Error bounds on the dipole moment μ_z of H₂CBe

H₂CBe is planar (yz), with C–Be in that order along the twofold axis z. It has C–H = 1.10 Å, C–Be = 1.54 Å and ∠HCBe = 123°. Ĥ is the Coulomb Hamiltonian of 8 electrons (4 more are frozen) in 8 orbitals: 3a₁² 1b₂² 4a₁² 1b₁² of Hartree–Fock (RHF) in cc-pVDZ, and the lowest 4 of the 6 virtual combinations closest to the ANO-RCC-MB space. Its rounded integrals define a finite-basis problem, not the continuum one. Energies are in mEh, with totals counted from E(RHF) = −53.503 Eh. The Fock levels are 3a₁ −827 (54% on C), 1b₂ −507 (54% on C), 4a₁ −441 (61% on C), 1b₁ −249 (57% on C), 5a₁ −9 (96% on Be), 2b₂ 126 (95% on Be), 2b₁ 240 (57% on Be) and 6a₁ 523 (44% on C). Percentages are uncertified weights of orbitals on sets of like atoms and, below, of vectors in excitations i → a of the RHF determinant (only the largest are listed).

ψ is the lowest of 492 ¹A₁ states (in C₂v), and A is the dipole moment μ_z, Σqz over all charges q, about the centre of nuclear charge (in D). Operators are projected on these states. Enclose ⟨A⟩ in ψ from the means E, a and standard deviations σ, Δ of Ĥ, A in trial states φ: configuration interaction truncated by excitation rank. A sharp floor under the second level may be used. Bounds are rounded outwards. Widths are taken from the printed bounds; other table entries, intermediate steps and diagnostics use unrounded values.

As an exception, ratios quoted in the text come from the printed numbers. Bounds on sin θ are rounded up, and the worst-case cos θ down.

The one-electron matrix of A has the rounded eigenvalues −9.41, −5.56, −5.54, −2.06, 1.25, 2.09, 3.56, 4.86, and the frozen electrons add −6.86. Filling the unrounded ones from either end with 4 pairs gives A₋ = −52.1 ≤ A ≤ A₊ = 16.7. Shell by shell, RHF gives −6.858 (frozen electrons) + 2×2.605 (3a₁) + 2×3.259 (1b₂) + 2×0.493 (4a₁) − 2×0.741 (1b₁) ≈ 4.37. The determinant's Δ² = 2×3.69² (1b₁ → 2b₁) + 2×2.14² (4a₁ → 5a₁) + 2×1.63² (1b₂ → 2b₂) + 2×1.56² (4a₁ → 6a₁) ≈ 6.82², and its σ² = 219² is 23% 1b₁² → 2b₁², 21% 3a₁ 1b₁ → 2b₁ 6a₁ and 11% 4a₁ 1b₁ → 5a₁ 2b₁. The second ¹A₁ level (78% 4a₁ → 5a₁), rounded down, is β = 92. A verified Cholesky factorization of Ĥ − β plus a rank-one term proves that only ψ lies below it (this step needs the whole matrix, and is not timed below).

Write ψ = φ cos θ + χ sin θ, with χ ⊥ φ. Any admixture of levels above β adds to the spread of φ's energy, so (Temple, Eckart) tan θ ≤ σ/(β − E), which for CISD is 68.17/(92 + 51.1): at worst, sin θ = 0.4301 and cos θ = 0.9027. If B ⪰ 0 has mean b in φ, Cauchy–Schwarz gives ⟨B⟩ ≥ ⟨ψ|B|φ⟩²/b ≥ (b cos θ − Δ sin θ)²/b for a positive bracket (Weinhold). Here a = 3.35 and Δ = 5.874. For B = A + 52.1 the bracket is 55.45×0.9027 − 5.874×0.4301 = 47.53, so ⟨A⟩ ≥ −52.1 + 47.53²/55.45 ≈ −11.4. For B = 16.7 − A the bracket is 13.35×0.9027 − 5.874×0.4301 = 9.52, so ⟨A⟩ ≤ 16.7 − 9.52²/13.35 ≈ 10.0.

The same steps for each trial state, with the milliseconds taken to find it, give:
φ | dimension | ms | E | σ | a | Δ | sin θ ≤ | lower | upper
RHF | 1 | <0.1 | 0.0 | 219 | 4.37 | 6.82 | 0.922 | −47.8 | A₊
CISD | 51 | 0.6 | −51.1 | 68.2 | 3.35 | 5.87 | 0.431 | −11.4 | 10.0
CISDT | 159 | 2 | −52.3 | 51.5 | 3.44 | 5.75 | 0.336 | −6.4 | 8.3
CISDTQ | 333 | 7 | −53.7 | 13.2 | 3.34 | 5.73 | 0.0905 | 1.8 | 4.5
CISDTQ5 | 441 | 11 | −53.8 | 2.12 | 3.34 | 5.73 | 0.0146 | 3.15 | 3.51
CISDTQ56 | 485 | 11 | −53.8 | 0.634 | 3.34 | 5.73 | 0.00435 | 3.28 | 3.39

The RHF value, 4.373, is first excluded by CISDTQ5, and CISDTQ56 proves that correlation in this space lowers ⟨A⟩ by 0.98 to 1.10 D. ⟨A⟩ is positive, as CISDTQ is the first to prove. The width at CISDTQ56 is 11% of 1.03, the distance from RHF's 4.37 to the uncertified true 3.34.

Diagonalization (uncertified) gives E₀ = −53.77 and ⟨A⟩ = 3.337, and locates the slack. For some of the trial states, the table compares the bound on sin θ that an exact E₀ would allow with the true value, and then shows what the error χ is made of and how much it changes ⟨A⟩:
φ | E − E₀ | Eckart's √((E − E₀)/(β − E₀)) | true sin θ | χ | unsigned cosine of χ and (A − a)φ | linear term, sin 2θ ⟨χ, Aφ⟩ | ⟨A⟩ − a
CISD | 2.7 | 0.14 | 0.048 | 39% quadruples | 0.016 | 0.0092 | −0.014
CISDT | 1.5 | 0.11 | 0.033 | 81% quadruples | 0.26 | −0.10 | −0.11
CISDTQ | 0.068 | 0.022 | 0.0057 | 88% 5-fold excitations | 0.0044 | 0.00029 | −0.00030
CISDTQ5 | 0.0013 | 0.0031 | 0.00065 | 91% 6-fold excitations | 0.032 | −0.00023 | −0.00024
CISDTQ56 | 9.1×10⁻⁵ | 0.00080 | 0.00015 | 95% 7-fold excitations | 0.0061 | −1.0×10⁻⁵ | −1.1×10⁻⁵

At CISDT, the bound on sin θ is 10 times the truth: it allows for an error only 146 above E₀, while the root-mean-square excitation is 1550. For CISDT, (A − a)φ is 86% singles and χ mainly quadruples, and taking the two as parallel overstates the linear term 3.8-fold.

With CISDTQ56's sin θ ≤ 0.00435, other observables are bounded too:
observable | range | RHF | a | Δ | lower | upper
C–Be midpoint density, the density of all electrons halfway between those nuclei (in a₀⁻³) | [0.001, 0.19] | 0.1669 | 0.15558 | 0.0487 | 0.15515 | 0.15601
quadrupole moment Θ_xx, ½Σq(3x² − r²) over all charges q, about the centre of nuclear charge (in ea₀²) | [−16.4, 19.8] | −7.587 | −6.956 | 2.91 | −6.982 | −6.930

Varying C–Be, with new orbitals, CISDTQ56 gives:
C–Be | β − E | σ | sin θ ≤ | range | a | Δ | lower | upper
1.30 Å | 155 | 0.662 | 0.00428 | [−46.1, 15.8] | 3.241 | 5.34 | 3.194 | 3.287
1.54 Å | 146 | 0.634 | 0.00435 | [−52.1, 16.7] | 3.34 | 5.73 | 3.28 | 3.39
1.80 Å | 108 | 0.517 | 0.00479 | [−59.6, 17.7] | 3.09 | 6.13 | 3.03 | 3.16
2.10 Å | 48 | 0.364 | 0.00761 | [−68, 19.6] | 2.35 | 6.58 | 2.24 | 2.46
2.50 Å | 23 | 0.136 | 0.00598 | [−80, 23] | −2.90 | 6.52 | −2.98 | −2.81

So ⟨A⟩ has opposite signs at 2.10 Å and 2.50 Å.